One- and two-photon Jaynes–Cummings model with a Stark term: lowest level of a sector

A doublet (σz = ±1, σ₊ = σ₋† = |↑⟩⟨↓|) couples to an untruncated oscillator a. In units of a's quantum,
H = a†a + 0.5σz − 0.25σz a†a + 0.4(a²σ₊ + a†²σ₋) + 0.8(aσ₊ + a†σ₋).
Enclose the lowest energy E among the states that H connects to |1,↓⟩ (one quantum).

Bounds are rounded outwards (lower ones down, upper ones up). Gaps, misses and percentage errors come from the printed numbers.

a²σ₊ annihilates |1,↓⟩, and aσ₊ and a†²σ₋ alternately generate |1,↓⟩, |0,↑⟩, |2,↓⟩, |1,↑⟩, |3,↓⟩, …. In this chain d(n) = ⟨n|H|n⟩ and β(n) = ⟨n−1|H|n⟩², counting sites from 0.
|j+1,↓⟩: d(2j) = (j+1) − 0.5 + 0.25(j+1) = 1.25j + 0.75, β(2j) = 0.16j(j+1).
|j,↑⟩: d(2j+1) = j + 0.5 − 0.25j = 0.75j + 0.5, β(2j+1) = 0.64(j+1).
Thus d = 0.75, 0.5, 2, 1.25, 3.25, 2, 4.5, 2.75, … and β = 0, 0.64, 0.32, 1.28, 0.96, 1.92, 1.92, 2.56, ….

For any weight q > 0, a link can lower the energy by at most qψ(n)² + (β/q)ψ(n−1)², by a completed square. So H ≥ diag R, with R(n) = d(n) − q(n) − β(n+1)/q(n+1) and q(0) = 0. The weights q(2j) = 0.64(j+1) and q(2j+1) = 0.5(j+1) give, for n ≥ 1,
R(2j) = 1.25j + 0.75 − 0.64(j+1) − 1.28 = 0.61j − 1.17,
R(2j+1) = 0.75j + 0.5 − 0.5(j+1) − 0.25(j+1) = −0.25.
So R = −0.53, −0.25, −0.56, −0.25, 0.05, … and E ≥ R(2) = −0.56.

Now keep sites 0 to 8 exact. For the tail, q(2j) = 0.64(j+1) and q(2j+1) = 0.4(j+1) give, for n ≥ 1,
R(2j) = 1.25j + 0.75 − 0.64(j+1) − 1.6 = 0.61j − 1.49,
R(2j+1) = 0.75j + 0.5 − 0.4(j+1) − 0.25(j+1) = 0.1j − 0.15.
Beyond site 8, R(n) ≥ R(9) = 0.25 ≥ x = −0.339, so there the pivots of H − x, eliminated inwards by p(n) = d(n) − x − β(n+1)/p(n+1), are at least q(n). From q(9) = 2, rounding down:
p(8): 6.089 − 3.2/2 → 4.489
p(7): 3.089 − 3.2/4.489 → 2.376
p(6): 4.839 − 2.56/2.376 → 3.761
p(5): 2.339 − 1.92/3.761 → 1.828
p(4): 3.589 − 1.92/1.828 → 2.538
p(3): 1.589 − 0.96/2.538 → 1.21
p(2): 2.339 − 1.28/1.21 → 1.281
p(1): 0.839 − 0.32/1.281 → 0.589
p(0): 1.089 − 0.64/0.589 → 0.002
All are positive, so E ≥ −0.339. The state ψ = (37, −50, 22, −21, 8, −6, 2, −1) has Σψ² = 4899 and Σdψ² = 1026.75 + 1250 + 968 + 551.25 + 208 + 72 + 18 + 2.75 = 4096.75, and the links subtract 2(1850√0.64 + 1100√0.32 + 462√1.28 + 168√0.96 + 48√1.92 + 12√1.92 + 2√2.56) ≥ 5751.7, so ⟨H⟩ ≤ (4096.75 − 5751.7)/4899 ≤ −0.337.

The coupling lowers the level by S = d(1) − E ≈ 0.838. Each row is a separate certificate, whose pivots keep more digits than the worked ones.
last site kept | lower (pivots) | upper (chain cut there) | gap/S | time
1 | −0.88 (tail) | −0.18 | 0.84 | 2 ms
3 | −0.351 | −0.314 | 0.044 | 3 ms
5 | −0.3404 | −0.3354 | 0.0060 | 3 ms
7 | −0.33830 | −0.33790 | 4.8e-4 | 4 ms
10 | −0.3381032 | −0.3380999 | 3.9e-6 | 3 ms
13 | −0.338101781 | −0.338101751 | 3.6e-8 | 4 ms
(tail): set by the least R further out.

The bound −0.56 misses by 26% of S, of which 92.9% is ⟨R⟩ − R(2) and 7.1% the dropped squares. Uncertified, ⟨a†a⟩ ≈ 0.625 and ⟨σz⟩ ≈ 0.217.

Second-order perturbation theory about site 1 gives 0.5 − 0.64/0.25 − 0.32/1.5 ≈ −2.273, which is too low by 231% of S.

With the couplings scaled by λ, new round weights, and the miss and S taken from each row's upper bound:
λ | bound from the least R | E | its miss/S
0.25 | 0.3590 | [0.3790, 0.3791] | 17%
0.5 | 0.1175 | [0.1707, 0.1708] | 16%
1.5 | −4.00 | [−1.15, −1.14] | 174%